Grand potential of free fermions on a three-dimensional net with coordination 4 and 7 at T = 1

The infinite net has sites A, B and C in each cell (r₁,r₂,r₃). The bonds are A–A(1,0,0), A–A(0,1,0), A–B, A–B(0,1,0), A–C(0,0,−1), B–C, B–C(0,−1,0), C–C(1,0,0), C–C(0,1,0) and their translates, where a bare letter means cell 0. Spinless fermions hop with the one-particle matrix h, whose elements are −1 on every bond, at zero chemical potential. With Boltzmann's constant 1, bound W = −T ln 2 − Ω, where Ω is the grand potential per site.

Bounds are rounded outwards (lower ones down, upper ones up), and the gaps between them come from the printed numbers. The factor by which the site weights grow is rounded up to a multiple of 1/2.

Over h's eigenvalues ε, Ω = ⟨ε⟩/2 − T⟨ln 2cosh(ε/2T)⟩. So W is the mean of g(x) = ln cosh((1/2)√x) over the spectrum of x = h². As a sum of T ln(1 + x/ν²) over Matsubara frequencies ν, g has derivatives of alternating sign. The absolute entries of h map the site weights (3, 2, 3) to (19, 12, 19), at most 13/2 times as much, so x ≤ 169/4.

Summing the squares in a row of hᵏ gives the diagonal of h²ᵏ.
At A and C, h²: 7×1² = 7; h⁴: 7² + 9×2² + 18×1² = 103; h⁶: 17² + 4×16² + 2×11² + 4×6² + 6×4² + 14×3² + 32×2² + 14×1² = 2063.
At B, h²: 4×1² = 4; h⁴: 4² + 2×2² + 20×1² = 44; h⁶: 4×11² + 5×4² + 4×3² + 40×2² + 16×1² = 776; h⁸: 44² + 6×28² + 12×24² + 4×22² + 8×8² + 8×7² + 20×6² + 4×5² + 16×4² + 40×3² + 18×2² + 16×1² = 17916.

For k = 0, 1, …, the moments mₖ = ⟨xᵏ⟩ begin 1, 6, 250/3, 1634, 38686, 3084278/3, 88541326/3, 894876002. The means of (169/4 − x)xᵏ begin 145/4, 1021/6, 11321/6, 60701/2, 3638345/6, 83538839/6.

A Gauss, Radau or Lobatto rule replaces the spectrum by a few weighted nodes with the same moments up to order K, fixing none, one or both ends of x's range as nodes. The others are the roots of a polynomial that is orthogonal under the weight which vanishes at those ends. The rule integrates a Hermite interpolant of g, whose remainder has one sign, so rules with a node at 0 give lower bounds and the others upper bounds.
K = 1: Lobatto gives (145/169) g(0) + (24/169) g(169/4), so W ≥ 0.363.
   Gauss gives g(6), so W ≤ 0.615.
K = 2: Radau gives (71/125) g(0) + (54/125) g(125/9), so W ≥ 0.515.
   Radau gives 0.9652 g(2042/435) + 0.034768 g(169/4) ≈ 0.4813 + 0.0889, so W ≤ 0.571.
K = 3: Lobatto gives 0.4948 g(0) + 0.49248 g(11.088) + 0.012764 g(169/4) ≈ 0 + 0.4959 + 0.0327, so W ≥ 0.528.
   Gauss, from the roots of 213x² − 5103x + 12868, gives 0.8280 g(2.864) + 0.17203 g(21.094) ≈ 0.267 + 0.278, so W ≤ 0.545.
K = 4: Radau, from the roots of 3217x² − 107943x + 623112, gives 0.3908 g(0) + 0.5298 g(7.408) + 0.079370 g(26.146) ≈ 0 + 0.38751 + 0.14838, so W ≥ 0.5358.
   Radau, from the roots of x² − 19.7543x + 40.6811, gives 0.7662 g(2.335) + 0.2283 g(17.42) + 0.005538 g(169/4) ≈ 0.2048 + 0.3217 + 0.0142, so W ≤ 0.5407.
K = 5: Lobatto, from the roots of x² − 28.62018x + 138.9873, gives 0.3499 g(0) + 0.53196 g(6.1989) + 0.1153578 g(22.42128) + 0.002745 g(169/4) ≈ 0 + 0.33588 + 0.19416 + 0.00702, so W ≥ 0.5370.
   Gauss, from the roots of 182653x³ − 7986636x² + 79890027x − 112242164, gives 0.661405 g(1.67455) + 0.29777 g(12.359) + 0.040828 g(29.69) ≈ 0.12974 + 0.32574 + 0.08311, so W ≤ 0.5386.

Gaps are relative to the last row's midpoint, W ≈ 0.538, and some odd K are skipped.
K | W ≥ | W ≤ | gap/W
6 | 0.53769 | 0.53821 | 0.097%
7 | 0.53781 | 0.53799 | 0.033%
8 | 0.537891 | 0.537950 | 0.011%
10 | 0.5379123 | 0.5379194 | 0.0013%
12 | 0.53791488 | 0.53791576 | 0.00016%
13 | 0.53791507 | 0.53791538 | 5.8×10⁻⁵%
These rules and 14 exact moments took 0.4 s. The high-temperature series begins 3/4 − 125/288 + 817/1440 − 328831/322560 ≈ −0.1361, with growing terms from the second on. At K = 8, knowing only x ≤ 169/2 gives W ≤ 0.537970, and having no ceiling W ≤ 0.537990, which multiply the gap by 1.3 and 1.7.

Now reverse the hopping's sign on the C–C(1,0,0) bonds.
At A and C, h²: 7×1² = 7; h⁴: 7² + 7×2² + 18×1² = 95; h⁶: 2×16² + 2×14² + 13² + 2×11² + 4×4² + 12×3² + 24×2² + 16×1² = 1599.
At B, h²: 4×1² = 4; h⁴: 4² + 2×2² + 20×1² = 44; h⁶: 4×11² + 3×4² + 4×3² + 28×2² + 16×1² = 696.
The moments become 1, 6, 78, 1298, 74362/3, 1546438/3, …, first differing at m₂. With the same K for both models, it takes K = 5 to prove that this lowers Ω, by W ≥ 0.5392 against the old bound, W ≤ 0.5386.